Pairing of 10 active electrons in levels of a periodic 6×6 tight-binding lattice: quasi-spin bounds

Above three frozen levels, the model keeps six levels at ε = 0, 1, 2, 3, 4, 5 (in model units), with room for Ω = 4, 10, 4, 4, 4, 1 time-reversed pairs. All 10 electrons are paired (seniority 0). With p_j pairs in level j, and S₊ = Σ S_j₊ creating a pair in any state,
H = 2 p₂ + 4 p₃ + 6 p₄ + 8 p₅ + 10 p₆ − G S₊S₋, G = 0.1.
Bound the lowest energy E in this sector.

Bounds are rounded outwards (lower ones down, upper ones up), and the terms that go into them to the safe side. Gaps come from the printed numbers, unless stated otherwise.

The levels are quasi-spins 2, 5, 2, 2, 2, 1/2, with S_j₊S_j₋ = p_j(Ω_j − p_j + 1). The Fermi sea p = (4, 1, 0, 0, 0, 0) gives E ≤ 2 − 0.1·(4·1 + 1·10) = 0.6. The total quasi-spin is ≤ 27/2, so its Casimir gives S₊S₋ ≤ 5·23 = 115 and E ≥ 2 − 0.1·115 = −9.5. The state φ that attains 115 fills each level to 5/27, and has energy (5/27)·102 − 11.5 ≤ 7.389.

Pair vibrations (RPA). Close the lowest level, with four pairs and energy 0. Let b = S_j₋/√Ω_j above and S_j₊/√Ω_j below. Then b†b is at most the number of excitations and [b, b†] ≤ 1, so Bogoliubov's sum of squares for true bosons, if stable, still bounds H from below. Give the bosons the coupling 0.061, and bound the other 0.039 of G by the Casimir. The modes solve
4/z + 10/(2 − z) + 4/(4 − z) + 4/(6 − z) + 4/(8 − z) + 1/(10 − z) = 1/0.061.
At z = 0.9254 the left side is at most 4.3225 + 9.3058 + 1.3010 + 0.7883 + 0.5655 + 0.1102 < 1/0.061, so this chemical potential is stable, and the root below that is ≤ 0.5965. Its shift from the closed level gives the zero-point energy, and the extra pair counts at the chemical potential, so E ≥ 0 + 0.9254 − (0.5965 − 0) − 0.039·115 ≥ −4.157.

Two-level pieces. Write H as a sum of five pieces, each with one step of the spectrum and a share of G, so that E is at least the sum of their minima. With q pairs above level k, a piece is tridiagonal in q, for two quasi-spins that Perron–Frobenius makes maximal.
k | piece | quasi-spins | q | lowest ≥
1 | 2 q − 0.06 S₊S₋ | 2, 23/2 | 1 to 5 | −0.4869
2 | 2 q − 0.033 S₊S₋ | 7, 13/2 | 0 to 5 | −2.0324
3 | 2 q − 0.005 S₊S₋ | 9, 9/2 | 0 to 5 | −0.3579
4 | 2 q − 0.001 S₊S₋ | 11, 5/2 | 0 to 5 | −0.0903
5 | 2 q − 0.001 S₊S₋ | 13, 1/2 | 0 to 1 | −0.1101
Piece 1 has diagonal (0.38, 1, 1.86, 2.96, 4.3) and off-diagonal −0.06·(√176, √378, √480, √380). Shifted by 0.4869, its pivots are 0.867, 0.756, 0.547, 0.288, 0.029 > 0.
Piece 2 has diagonal (−1.65, 0.119, 2.02, 4.053, 6.218, 8.515) and off-diagonal −0.033·(√650, √1056, √1188, √1040, √630). Shifted by 2.0324, its pivots are 0.382, 0.300, 0.223, 0.292, 4.37, 10 > 0.
Piece 5 has diagonal (−0.11, 1.907) and off-diagonal −0.001·(√110). Shifted by 0.1101, its pivots are 0.000100, 0.92 > 0.
Summing all five, E ≥ −3.078.

Cauchy–Schwarz. With weights w = 0.2929, 0.4672, 0.1077, 0.07, 0.0519, 0.0103 of sum 1, S₊S₋ ≤ Σ S_j₊S_j₋/w_j, so H ≥ Σ f_j(p_j) with convex f_j:
f₁ = −(0.1/0.2929) p(5 − p), increments −1.366, −0.683, 0, 0.683
f₂ = 2 p − (0.1/0.4672) p(11 − p), increments −0.140, 0.288, 0.716, 1.144, …, 3.712
f₃ = 4 p − (0.1/0.1077) p(5 − p), increments 0.286, 2.143, 4.000, 5.857
f₄ = 6 p − (0.1/0.07) p(5 − p), increments 0.286, 3.143, 6.000, 8.857
f₅ = 8 p − (0.1/0.0519) p(5 − p), increments 0.293, 4.146, 8.000, 11.854
f₆ = 10 p − (0.1/0.0103) p(2 − p), increments 0.291
The 5 smallest increments end at 0.286 (next: 0.286) and give p = (3, 1, 0, 1, 0, 0), so E ≥ −2.0485 − 0.1405 + 0 + 0.2857 + 0 + 0 ≥ −1.904.

Barta. No off-diagonal element of H is positive, so E is at least the least local energy Hψ/ψ of any ψ > 0. With the amplitude Π x_j^p_j on each placement of the 5 pairs, Hψ/ψ = Σ 2ε_j p_j − G[5 + (Σ p_j/x_j)(Σ (Ω_j − p_j) x_j)]. For x = 1, 0.3275, 0.1897, 0.1338, 0.1033, 0.08423, the five lowest of the 192 fillings p and the highest are
(0, 0, 0, 1, 4, 0): 38 − 0.1·(5 + 46.1961·8.51943) ≥ −1.857
(0, 0, 0, 0, 4, 1): 42 − 0.1·(5 + 50.5945·8.569) ≥ −1.855
(0, 0, 0, 4, 1, 0): 32 − 0.1·(5 + 39.576·8.42793) ≥ −1.855
(0, 0, 4, 1, 0, 0): 22 − 0.1·(5 + 28.5598·8.17383) ≥ −1.845
(4, 1, 0, 0, 0, 0): 2 − 0.1·(5 + 7.0535·4.73893) ≥ −1.843
(3, 0, 0, 0, 1, 1): 18 − 0.1·(5 + 24.5528·5.8789) ≥ 3.065
So E ≥ −1.857.

The projected BCS state (S₁₊ + 0.29 S₂₊ + 0.14 S₃₊ + 0.092 S₄₊ + 0.068 S₅₊ + 0.054 S₆₊)⁵|0⟩/5! has a squared norm of about 3.55, the t⁵ coefficient of (1 + t)⁴ (1 + 0.0841 t)¹⁰ (1 + 0.0196 t)⁴ (1 + 0.008464 t)⁴ (1 + 0.004624 t)⁴ (1 + 0.002916 t). It has ⟨p⟩ ≈ 3.02, 1.69, 0.173, 0.0757, 0.0416, 0.00658 and, from unrounded values, Σ 2ε_j⟨p_j⟩ ≤ 4.91798 and ⟨S₊S₋⟩ ≥ 60.42764, so E ≤ 4.91798 − 0.1·60.42764 ≤ −1.1247. Barta's least and greatest local energies Hψ/ψ for a converged ψ > 0 (192 components, 30 ms) give −1.1421 ≤ E ≤ −1.1420, with ⟨p⟩ ≈ 3.02, 1.68, 0.173, 0.0749, 0.0413, 0.00651. That upper bound is a gain of 1.742 on the sea, of which this projected state misses 0.99%.

The column G = 0.1 gives the gap from each lower bound above to −1.1420, as a share of that gain. The other two use their own gains, and retuned, unrounded bounds.
method | G = 0.025 | G = 0.1 | G = 0.4 | time
Casimir | 4115% | 480% | 53% | <1 ms
bosons | 9.9% | 173% | 32% | 0.1 s
two-level pieces | 573% | 111% | 6.3% | 0.1 s
Cauchy–Schwarz | 527% | 44% | 21% | 0.1 s
Barta | 227% | 41% | 1.5% | 60 ms